Exactly solvable pieces for the spin-3/2 Heisenberg model on the J₁–J₂–J₃ honeycomb lattice, J = (1, 1, −1)

Spins 3/2 sit on the infinite J₁–J₂–J₃ honeycomb lattice. Its 2D cell has two sites (A1, A2), and A2(−1,0) is A2 shifted by (−1,0) cells. Each cell's twelve bonds form three symmetry classes:
class 1, J₁ = 1: A1–A2, A1–A2(−1,0), A1–A2(0,−1) (first neighbours, making a connected net)
class 2, J₂ = 1: A1–A1(1,0), A1–A1(0,1), A1–A1(1,−1), A2–A2(1,0), A2–A2(0,1), A2–A2(1,−1) (second neighbours, making separate nets)
class 3, J₃ = −1: A1–A2(1,−1), A1–A2(−1,1), A1–A2(−1,−1) (third neighbours, making separate nets)
H = Σ J Sᵢ·Sⱼ counts each bond once, with ħ = 1. Bound the ground-state energy per site, e.

Decimal bounds are rounded outwards (lower ones down, upper ones up). Gaps and percentages come from the printed numbers.

Let cₖ be the mean of ⟨S·S⟩ over class k. The classes have 3/2, 3 and 3/2 bonds per site, so e = (3/2)c₁ + 3c₂ − (3/2)c₃. An operator inequality on a small piece, averaged over its symmetry copies, constrains c₁, c₂ and c₃ in any state. Minimizing e under such constraints gives a lower bound. A piece's sites are numbered as listed, and a sum of spins shares its letter with its quantum number.

Single bonds allow −15/4 ≤ c₁, c₂, c₃ ≤ 9/4, so e ≥ −81/4, with the optimum c = (−15/4, −15/4, 9/4).

Stars.
(a) On the nine-arm star {A1, A2, A1(1,0), A1(−1,0), A1(0,1), A1(0,−1), A2(−1,0), A2(0,−1), A1(1,−1), A1(−1,1)}, K = S₂+…+S₁₀ and T = S₁+K give S₁·K = (1/2)T(T+1) − (1/2)K(K+1) − 15/8, with minimum −87/4 at (K, T) = (27/2, 12) (next −81/4 at (25/2, 11), then −75/4 at (23/2, 10)). Its bonds 1–2, 1–7, 1–8 (class 1) and 1–3, 1–4, 1–5, 1–6, 1–9, 1–10 (class 2) give 3c₁ + 6c₂ ≥ −87/4, which the last optimum's −135/4 violates.
By c₃ ≤ 9/4 and (a), e = (3/2)(−c₃) + (1/2)(3c₁ + 6c₂) ≥ −27/8 − 87/8 = −57/4, now at c = (−9/4, −5/2, 9/4).

Simplices.
(b) On the triangle {A1, A1(1,0), A1(1,−1)}, T = S₁+S₂+S₃ gives S₁·S₂ + S₁·S₃ + S₂·S₃ = (1/2)T(T+1) − 45/8, with minimum −21/4 at T = 1/2 (next −15/4 at 3/2, then −5/4 at 5/2). Its three bonds of class 2 give 3c₂ ≥ −21/4, which the last optimum's −15/2 violates.
(c) On the tetrahedron {A1, A2, A1(1,0), A1(0,1)}, T = S₁+S₂+S₃+S₄ gives S₁·S₂ + S₁·S₃ + S₁·S₄ + S₂·S₃ + S₂·S₄ + S₃·S₄ = (1/2)T(T+1) − 15/2, with minimum −15/2 at T = 0 (next −13/2 at 1, then −9/2 at 2). Its bonds 1–2, 2–3, 2–4 (class 1) and 1–3, 1–4, 3–4 (class 2) give 3c₁ + 3c₂ ≥ −15/2, which the last optimum's −57/4 violates.
By c₃ ≤ 9/4, (b) and (c), e = (3/2)(−c₃) + (1/2)(3c₂) + (1/2)(3c₁ + 3c₂) ≥ −27/8 − 21/8 − 15/4 = −39/4, now at c = (−3/4, −7/4, 9/4).

Complete multipartite pieces gain nothing, as c = (−3/4, −7/4, 9/4) still satisfies all 28 inequalities kept for these pieces, which aren't listed here.

Pieces with weighted inner bonds.
(d) On the 6-site piece {A1, A2, A1(1,0), A1(0,1), A2(−1,0), A2(0,−1)}, K = S₁+S₂, L = S₃+S₄, M = S₅+S₆, N = L+M and T = K+N give 2K·N + 2S₅·S₆ + 2S₃·S₄ + 3S₁·S₂ = T(T+1) − N(N+1) + M(M+1) + L(L+1) + (1/2)K(K+1) − 105/4, with minimum −105/4 at (K, L, M, N, T) = (0, 0, 0, 0, 0), (3, 2, 2, 4, 1), (3, 2, 3, 5, 2) and (3, 3, 3, 6, 3) (next −101/4), up to swapping like groups of sites. Its five class-1 and six class-2 bonds, counted with their weights, give 11c₁ + 12c₂ ≥ −105/4, which the last optimum's −117/4 violates.
(e) On the 6-site simplex {A1, A1(1,0), A1(1,−1), A2, A2(0,−1), A2(1,−1)}, K = S₁+S₂+S₃, L = S₄+S₅+S₆ and T = K+L give −6K·L + 5(S₄·S₅ + S₄·S₆ + S₅·S₆) + 5(S₁·S₂ + S₁·S₃ + S₂·S₃) = −3T(T+1) + (11/2)L(L+1) + (11/2)K(K+1) − 225/4, with minimum −54 at (K, L, T) = (1/2, 1/2, 1) and (9/2, 9/2, 9) (next −51 at (3/2, 3/2, 3) and (7/2, 7/2, 7)). Its six class-1, six class-2 and three class-3 bonds, counted with their weights, give −36c₁ + 30c₂ − 18c₃ ≥ −54, which the last optimum's −66 violates.
By c₃ ≤ 9/4, (d) and (e), e = (291/254)(−c₃) + (51/254)(11c₁ + 12c₂) + (5/254)(−36c₁ + 30c₂ − 18c₃) ≥ −2619/1016 − 5355/1016 − 135/127 = −4527/508, now at c = (−417/508, −729/508, 9/4).

Trial states give upper bounds.
Put A2 down and A1 up, reversing with each step along the second axis. Then 2 of 3, 4 of 6 and 0 of 3 bonds are antiparallel, so c = (−3/4, −3/4, 9/4) and e ≤ −27/4 = −6.75.
On each antiparallel bond, with i up and j down, now apply exp(−2iθ SˣᵢSʸⱼ), and write s = sin θ, u = cos θ. These gates commute, and a partner of spin S shortens a site's mean spin by u^(2S). Summing 2S over a site's partners gives m = 18. With g = uᵐ⁻¹, a gated bond's ⟨S·S⟩ is multiplied by gᵢgⱼ + s(gᵢ + gⱼ), and any other's by u^(2S) for each partner that its ends don't share:
  c₁ = (3/4)u¹² − (3/2)u³⁴ − 3su¹⁷
  c₂ = (3/4)u¹⁸ − (3/2)u³⁴ − 3su¹⁷
  c₃ = (3/4)u¹² + (3/2)u²⁴
At s = 0.05, c ≈ (−0.8455, −0.8511, 2.1944) and e ≤ −7.1131.

Each row keeps the pieces above it, except in the last column. Gaps run from the exact fractions above to the −7.1131 of the gated state, relative to its magnitude.
pieces added | inequalities kept for these pieces (the strongest for each left side) | e ≥ | gap | e ≥ from these and single bonds
single bonds | 6 | −20.2500 | 185% | −20.2500
stars | 22 | −14.2500 | 100% | −14.2500
simplices | 7 | −9.7500 | 37% | −9.7500
complete multipartite pieces | 28 | −9.7500 | 37% | −11.6250
pieces with weighted inner bonds | 2442 | −8.9115 | 25% | −8.9115
The last column also rests on:
  4c₂ ≥ −12, from equal weights on the square {A1, A1(1,0), A1(0,1), A1(1,−1)} (opposite corners first)
  3c₁ + 5c₂ + c₃ ≥ −45/4, from equal weights on the triangular bipyramid {A1, A2, A1(1,0), A1(0,1), A1(1,−1)}
  for complete multipartite pieces, e = 2(−c₃) + (1/8)(4c₂) + (1/2)(3c₁ + 5c₂ + c₃) ≥ −9/2 − 3/2 − 45/8 = −93/8
Of the inequalities kept in all rows together, 2492 aren't printed above, as no bound in the table needs them.

So −8.9115 ≤ e ≤ −7.1131. The gated state leaves slack 0.0556 in c₃ ≤ 9/4, 6.7363 in (d) and 19.4058 in (e). Multiplied by 291/254, 51/254 and 5/254, that is 4%, 75% and 21% of the gap of 1.7984. With e ≤ −7.1131, single bonds and the lettered inequalities force −2.260 ≤ c₁ ≤ −0.386; −1.750 ≤ c₂ ≤ −0.116; c₃ ≥ 0.764.

Varying J₃ alone also uses:
  33c₂ ≥ −195/4, from weights 4 (1–2, 1–3, 1–4, 1–5, 1–6, 1–7) and 3 (2–3, 4–5, 6–7) on the three-triangle windmill {A1, A1(1,0), A1(0,1), A1(−1,0), A1(−1,1), A1(0,−1), A1(1,−1)}
The bound is then a broken line:
J₃ | optimal c | e ≥
−2 to −30/127 | (−417/508, −729/508, 9/4) | −5625/1016 + (27/8)J₃
−30/127 to 0 | (−375/484, −65/44, 3031/1452) | −5415/968 + (3031/968)J₃